Blume–Capel model on the star lattice, with J₁, J₂, J₃ and D

The infinite star lattice has sites (0,−5), (−5,0), (5,0), (3,1), (1,3), (0,5), repeated with periods (4,4) and (−4,8), with metric R² = x² + xy + y². Each site has a spin S = 0 or ±1, and H = Σ J SᵢSⱼ + Σ D Sᵢ², counting each pair once, with couplings labelled by symmetry class.

class | R² | example | pairs per site
1 | 3 | (5,0) to (3,1) | 1
2 | 4 | (3,1) to (1,3) | 1/2
3 | 13 | (5,0) to (1,3) | 2

Bound the ground-state energy per site, E₀, for (J₁, J₂, J₃, D) = (6, 5, −5, 1), (3, 3, 2, 2), (6, −5, −4, 4) and (−6, 1, −1, 1).

With spatial averages Q = ⟨S²⟩ and C = ⟨SᵢSⱼ⟩, the energy per site is E = J₁C₁ + (1/2)J₂C₂ + 2J₃C₃ + DQ. An inequality that holds in every state of a small cluster can be averaged over all the cluster's symmetry images. That makes it a linear constraint on these moments in any configuration, periodic or not. Below, a, b, c, … are the values on a cluster's sites, in order, and brackets give the classes of their pairs. Each step adds a constraint that the last optimum violates, and minimizes E again. The steps were picked from a wider search, with the final certificate known.

For (6, 5, −5, 1), E = Q + 6C₁ + (5/2)C₂ − 10C₃. Term by term, E ≥ −37/2 at the moments (Q, C₁, C₂, C₃) = (0, −1, −1, 1).
On the pair a (5,0), b (1,3) [in class 3], the integer N = a−b has ⟨N⟩ = 0 and ⟨N²⟩ = 2Q − 2C₃, so N(N−1) ≥ 0 gives L₁ = Q − C₃ ≥ 0. It was −1 at the last optimum; now linear programming gives E ≥ −35/2 at (1, −1, −1, 1).
On the triangle a (4,−1), b (5,0), c (1,3) [ab in class 1; ac, bc in 3], (a+b−2c)(a+b−2c−1) ≥ 0 gives L₂ = 3Q + C₁ − 4C₃ ≥ 0. It was −2; now E ≥ −25/2 at (1, −1, −1, 1/2).
On the sites of L₂, ab − ac − bc ≥ −1 in all 3³ states, so L₃ = 1 + C₁ − 2C₃ ≥ 0. It was −1; now E ≥ −49/6 at (1/3, −1, −1, 0).
On (3,1), (1,3) [in class 2], a² + b² + 2ab ≥ 0 in all 3² states, so L₄ = Q + C₂ ≥ 0. It was −2/3; now E ≥ −15/2 at (1, −1, −1, 0).
On (5,0), (3,1), (1,3) [ab in 1; bc in 2; ac in 3], ab + ac + bc ≥ −1 in all 3³ states, so L₅ = 1 + C₁ + C₂ + C₃ ≥ 0. It was −1; now E ≥ −41/6 at (1, −1/3, −1, 1/3).
The certificate is E + 41/6 = (16/3)L₃ + L₄ + (2/3)L₅ + (5/6)(1 + C₂), in which no term is negative. From above, a search of periodic cells suggests S = −1 where 2x + y ≡ 1, 2 mod 6; otherwise S = +1 (6-site cell). Per cell SᵢSⱼ sums to −2 over 6, −3 over 3 and 4 over 12 pairs, which matches the optimum, so E₀ = −41/6.
Relative to the ordering energy (a uniformly random configuration’s energy minus this one’s), 2/3 + 41/6 = 15/2, the gap went 156%, 142%, 76%, 18%, 8.9%, 0, and dropping one constraint reopens it to 59% (L₃), 5.9% (L₄) or 8.9% (L₅). For general couplings the multipliers are (J₁ − 2J₃)/3 on L₃, D on L₄, (2J₁ + 2J₃)/3 on L₅ and (3J₂ − 4J₁ − 4J₃ − 6D)/6 on (1 + C₂). Varying J₃ alone, the proof holds for −6 ≤ J₃ ≤ −15/4.

For (3, 3, 2, 2), E = 2Q + 3C₁ + (3/2)C₂ + 4C₃. With L₁ to L₅, E ≥ −11/2 at (0, −1, 1, −1).
On (5,0), (3,1) [in class 1], a² + b² + 2ab ≥ 0 in all 3² states, so L₆ = Q + C₁ ≥ 0. It was −1; now E ≥ −4 at (0, 0, 0, −1).
On the sites of L₂, ab + ac + bc ≥ −1 in all 3³ states, so L₇ = 1 + C₁ + 2C₃ ≥ 0. It was −1; now E ≥ −13/6 at (1/3, −1/3, −1/3, −1/3).
On the sites of L₅, b² + c² + ab + ac + 2bc ≥ 0 in all 3³ states, so L₈ = 2Q + C₁ + 2C₂ + C₃ ≥ 0. It was −2/3; now E ≥ −17/10 at (3/5, −3/5, −1/5, −1/5).
On (4,−1), (5,0), (3,1) [all pairs in class 1], ab + ac + bc ≥ −1 in all 3³ states, so L₉ = 1 + 3C₁ ≥ 0. It was −4/5; now E ≥ −5/3 at (1/3, −1/3, 0, −1/3).
On the sites of L₂, a² + b² + 2c² + 2ab + 3ac + 3bc ≥ 0 in all 3³ states, so L₁₀ = 2Q + C₁ + 3C₃ ≥ 0. It was −2/3; now E ≥ −3/2 at (2/3, −1/3, −1/3, −1/3).
On a (4,−1), b (5,0), c (3,1), d (1,3) [ab, ac, bc in 1; cd in 2; ad, bd in 3], 2d² + ab + ac + 2ad + bc + 2bd + 2cd ≥ −1 in all 3⁴ states, so L₁₁ = 1 + 2Q + 3C₁ + 2C₂ + 4C₃ ≥ 0. It was −2/3; now E ≥ −1 at (2/3, −1/3, 0, −1/3).
On a (4,−1), b (5,0), c (7,0), d (3,1), e (1,3), add these lines, whose means follow the arrows:
  3(c² + e²) + 2(a² + b² + d²) → 12Q
  6(ab + ad) + 4bd → 16C₁
  3(bc + de) → 6C₂
  5(ac + ae + be + cd) → 20C₃
Over 3⁵ states the least sum is −2, so L₁₂ = 1 + 6Q + 8C₁ + 3C₂ + 10C₃ ≥ 0. It was −1; now E ≥ −5/6 at (7/9, 1/9, −1/3, −5/9).
The certificate is E + 5/6 = (1/6)L₇ + (1/2)L₁₁ + (1/6)L₁₂. Take S = −1 where x + y ≡ 0, 3, 5 mod 8; otherwise S = +1 (12-site cell). Per cell SᵢSⱼ sums to −4 over 12, −2 over 6 and −8 over 24 pairs, and the moments are (1, −1/3, −1/3, −1/3), so E₀ = −5/6.
Relative to the ordering energy, 4/3 + 5/6 = 13/6, the gap went 215%, 146%, 62%, 40%, 38%, 31%, 7.7%, 0, and dropping one constraint reopens it to 2.4% (L₇), 7.7% (L₁₁) or 7.7% (L₁₂). The simpler choice of S = −1 where x − y ≡ 1 mod 3; otherwise S = +1 (6-site cell) has moments (1, 1, −1, −1), so the certificate's nonzero term is L₁₂ = 2, and it lies (1/6)·2 = 1/3 above the lower bound.

For (6, −5, −4, 4), E = 4Q + 6C₁ − (5/2)C₂ − 8C₃. With L₁ to L₁₂, E ≥ −89/18 at (5/9, −1/3, 1, 1/3).
On the sites of L₅, (a+b−2c)(a+b−2c−1) ≥ 0 gives L₁₃ = 3Q + C₁ − 2C₂ − 2C₃ ≥ 0. It was −4/3; now E ≥ −59/18 at (5/9, −1/3, 1/3, 1/3).
On the sites of L₁₁, 2d² + ab + ac − 2ad + bc − 2bd − 2cd ≥ −1 in all 3⁴ states, so L₁₄ = 1 + 2Q + 3C₁ − 2C₂ − 4C₃ ≥ 0. It was −8/9; now E ≥ −13/6 at (5/9, −1/3, −1/9, 1/3).
On the sites of L₁₂, add:
  3(c² + e²) + 2(a² + b² + d²) → 12Q
  6(ab + ad) + 4bd → 16C₁
  −3(bc + de) → −6C₂
  −5(ac + ae + be + cd) → −20C₃
Over 3⁵ states the least sum is −2, so L₁₅ = 1 + 6Q + 8C₁ − 3C₂ − 10C₃ ≥ 0. It was −4/3; now E ≥ −3/2 at (11/15, 1/5, 1/3, 3/5).
The certificate is E + 3/2 = (1/2)L₃ + (1/2)L₁₄ + (1/2)L₁₅. Take S = −1 where x − y ≡ 1, 2, 3 mod 8; otherwise S = +1 (12-site cell). Per cell SᵢSⱼ sums to −4 over 12, 2 over 6 and 8 over 24 pairs, and the moments are (1, −1/3, 1/3, 1/3), so E₀ = −3/2.
Relative to the ordering energy, 8/3 + 3/2 = 25/6, the gap went 83%, 43%, 16%, 0, and dropping one constraint reopens it to 4.8% (L₃), 8.0% (L₁₄) or 16% (L₁₅). The simpler choice of S = +1 everywhere has moments (1, 1, 1, 1), so the certificate's nonzero term is L₁₅ = 2, and it lies (1/2)·2 = 1 above the lower bound.

For (−6, 1, −1, 1), E = Q − 6C₁ + (1/2)C₂ − 2C₃. With L₁ to L₁₅, E ≥ −15/2 at (1, 1, −1, 1).
On the sites of L₅, (b+c−2a)(b+c−2a−1) ≥ 0 gives L₁₆ = 3Q − 2C₁ + C₂ − 2C₃ ≥ 0. It was −2; now E ≥ −13/2 at (1, 1, 1, 1).
The certificate is E + 13/2 = (1/2)L₁₆ + (1/2)(1 − Q) + 5(1 − C₁) + (1 − C₃). Take S = +1 everywhere. Per cell SᵢSⱼ sums to 6 over 6, 3 over 3 and 12 over 12 pairs, which matches the optimum, so E₀ = −13/2.
Relative to the ordering energy, 2/3 + 13/2 = 43/6, the gap went 14%, 0, and dropping one constraint reopens it to 14% (L₁₆). For general couplings the multipliers are J₂/2 on L₁₆, (3J₂ − 2D)/2 on (1 − Q), −J₁ − J₂ on (1 − C₁) and −J₂ − 2J₃ on (1 − C₃). Varying D alone, the proof holds for D ≤ 3/2.

The searches whose results were kept took 0.2 s.